Local energies for hard-core bosons on a graph of six sites and nine bonds

The bonds ⟨ij⟩ are 1–2, 2–3, 2–4, 2–5, 2–6, 3–6, 4–5, 4–6, 5–6. N bosons, at most one to a site, have H = Σ [V nᵢnⱼ − t(bᵢ†bⱼ + bⱼ†bᵢ)]. Enclose the lowest eigenvalue E₀ for
  (a) N = 2; t = 1; V = 8
  (b) N = 2; t = 3; V = 8

Bounds are rounded outwards (lower ones down, upper ones up). Percentages come from the rounded numbers as printed.

(a) No off-diagonal element is positive, so by Perron–Frobenius some ground state is nonnegative and has every symmetry. Up to the site permutation (4 5), the amplitudes (with their weights) are ψ₁ on 110000 (1), ψ₂ on 101000 (1), ψ₃ on 100100 (2), ψ₄ on 100001 (1), ψ₅ on 011000 (1), ψ₆ on 010100 (2), ψ₇ on 010001 (1), ψ₈ on 001100 (2), ψ₉ on 001001 (1), ψ₁₀ on 000110 (1), ψ₁₁ on 000101 (2). The weight w counts the configurations that share an amplitude. H is symmetric for the squared norm Σ wψ², and ⟨H⟩ = Σ wψ(Hψ)/Σ wψ². On the amplitudes, H acts as
  (Hψ)₁ = 8ψ₁ − ψ₂ − 2ψ₃ − ψ₄
  (Hψ)₂ = −ψ₁ − ψ₄ − ψ₅
  (Hψ)₃ = −ψ₁ − ψ₃ − ψ₄ − ψ₆
  (Hψ)₄ = −ψ₁ − ψ₂ − 2ψ₃ − ψ₇
  (Hψ)₅ = −ψ₂ + 8ψ₅ − ψ₇ − 2ψ₈ − ψ₉
  (Hψ)₆ = −ψ₃ + 7ψ₆ − ψ₇ − ψ₈ − ψ₁₀ − ψ₁₁
  (Hψ)₇ = −ψ₄ − ψ₅ − 2ψ₆ + 8ψ₇ − ψ₉ − 2ψ₁₁
  (Hψ)₈ = −ψ₅ − ψ₆ − ψ₈ − ψ₉ − ψ₁₁
  (Hψ)₉ = −ψ₅ − ψ₇ − 2ψ₈ + 8ψ₉
  (Hψ)₁₀ = −2ψ₆ + 8ψ₁₀ − 2ψ₁₁
  (Hψ)₁₁ = −ψ₆ − ψ₇ − ψ₈ − ψ₁₀ + 7ψ₁₁
The row sums are 4, −3, −4, −5, 3, 2, 1, −5, 4, 4, 3, so E₀ ≥ −5 (Gershgorin).

For any positive ψ, the lowest level is a weighted average of the entry-by-entry ratios Hψ/ψ, as the overlap of ψ with that nonnegative ground state shows. So the least ratio is a lower bound (Barta), while ⟨H⟩ is an upper bound. ψ = (2, 3, 4, 5, 1, 1, 1, 2, 1, 1, 1) gives Hψ = (0, −8, −12, −14, −1, −2, −3, −6, 2, 4, 2), with ratios of about 0, −2.67, −3, −2.8, −1, −2, −3, −3, 2, 4, 2. The least gives E₀ ≥ −3, and ⟨H⟩ = (−24 − 96 − 70 − 1 − 4 − 3 − 24 + 2 + 4 + 4)/(4 + 9 + 32 + 25 + 1 + 2 + 1 + 8 + 1 + 1 + 2) = −106/43 ≤ −2.4651.

ψ = (6, 11, 16, 19, 3, 3, 4, 6, 2, 1, 2) gives Hψ = (−14, −28, −44, −53, −5, −8, −2, −16, −3, −2, 0), with ratios of about −2.33, −2.55, −2.75, −2.79, −1.67, −2.67, −0.5, −2.67, −1.5, −2, 0. The least gives E₀ ≥ −53/19 ≥ −2.7895, and ⟨H⟩ = (−84 − 308 − 1408 − 1007 − 15 − 48 − 8 − 192 − 6 − 2)/(36 + 121 + 512 + 361 + 9 + 18 + 16 + 72 + 4 + 1 + 8) = −513/193 ≤ −2.6580.

Hence −2.7895 ≤ E₀ ≤ −2.6580, a gap of 4.9% of the trial energy's depth below the best unsymmetrized configuration (at 0). Numerically (uncertified) E₀ ≈ −2.6830, so the lower bound has 81% of the slack.

(b) Now
  (Hψ)₁ = 8ψ₁ − 3ψ₂ − 6ψ₃ − 3ψ₄
  (Hψ)₂ = −3ψ₁ − 3ψ₄ − 3ψ₅
  (Hψ)₃ = −3ψ₁ − 3ψ₃ − 3ψ₄ − 3ψ₆
  (Hψ)₄ = −3ψ₁ − 3ψ₂ − 6ψ₃ − 3ψ₇
  (Hψ)₅ = −3ψ₂ + 8ψ₅ − 3ψ₇ − 6ψ₈ − 3ψ₉
  (Hψ)₆ = −3ψ₃ + 5ψ₆ − 3ψ₇ − 3ψ₈ − 3ψ₁₀ − 3ψ₁₁
  (Hψ)₇ = −3ψ₄ − 3ψ₅ − 6ψ₆ + 8ψ₇ − 3ψ₉ − 6ψ₁₁
  (Hψ)₈ = −3ψ₅ − 3ψ₆ − 3ψ₈ − 3ψ₉ − 3ψ₁₁
  (Hψ)₉ = −3ψ₅ − 3ψ₇ − 6ψ₈ + 8ψ₉
  (Hψ)₁₀ = −6ψ₆ + 8ψ₁₀ − 6ψ₁₁
  (Hψ)₁₁ = −3ψ₆ − 3ψ₇ − 3ψ₈ − 3ψ₁₀ + 5ψ₁₁
The row sums are −4, −9, −12, −15, −7, −10, −13, −15, −4, −4, −7, so E₀ ≥ −15.

ψ = (2, 2, 3, 4, 2, 3, 3, 3, 2, 2, 2) gives Hψ = (−20, −24, −36, −39, −23, −24, −30, −36, −17, −14, −23), with ratios −10, −12, −12, −9.75, −11.5, −8, −10, −12, −8.5, −7, −11.5. The least gives E₀ ≥ −12, and ⟨H⟩ = (−40 − 48 − 216 − 156 − 46 − 144 − 90 − 216 − 34 − 28 − 92)/(4 + 4 + 18 + 16 + 4 + 18 + 9 + 18 + 4 + 4 + 8) = −1110/107 ≤ −10.3738.

ψ = (8, 9, 13, 15, 9, 10, 11, 14, 8, 6, 8) gives Hψ = (−86, −96, −138, −162, −96, −106, −116, −147, −80, −60, −83), with ratios of about −10.75, −10.67, −10.62, −10.8, −10.67, −10.6, −10.55, −10.5, −10, −10, −10.375. The least gives E₀ ≥ −54/5 = −10.8, and ⟨H⟩ = (−688 − 864 − 3588 − 2430 − 864 − 2120 − 1276 − 4116 − 640 − 360 − 1328)/(64 + 81 + 338 + 225 + 81 + 200 + 121 + 392 + 64 + 36 + 128) = −9137/865 ≤ −10.5630.

Hence −10.8 ≤ E₀ ≤ −10.5630, a gap of 2.2% of the trial energy's depth below the best unsymmetrized configuration (at 0). Numerically E₀ ≈ −10.5687, so the lower bound has 98% of the slack.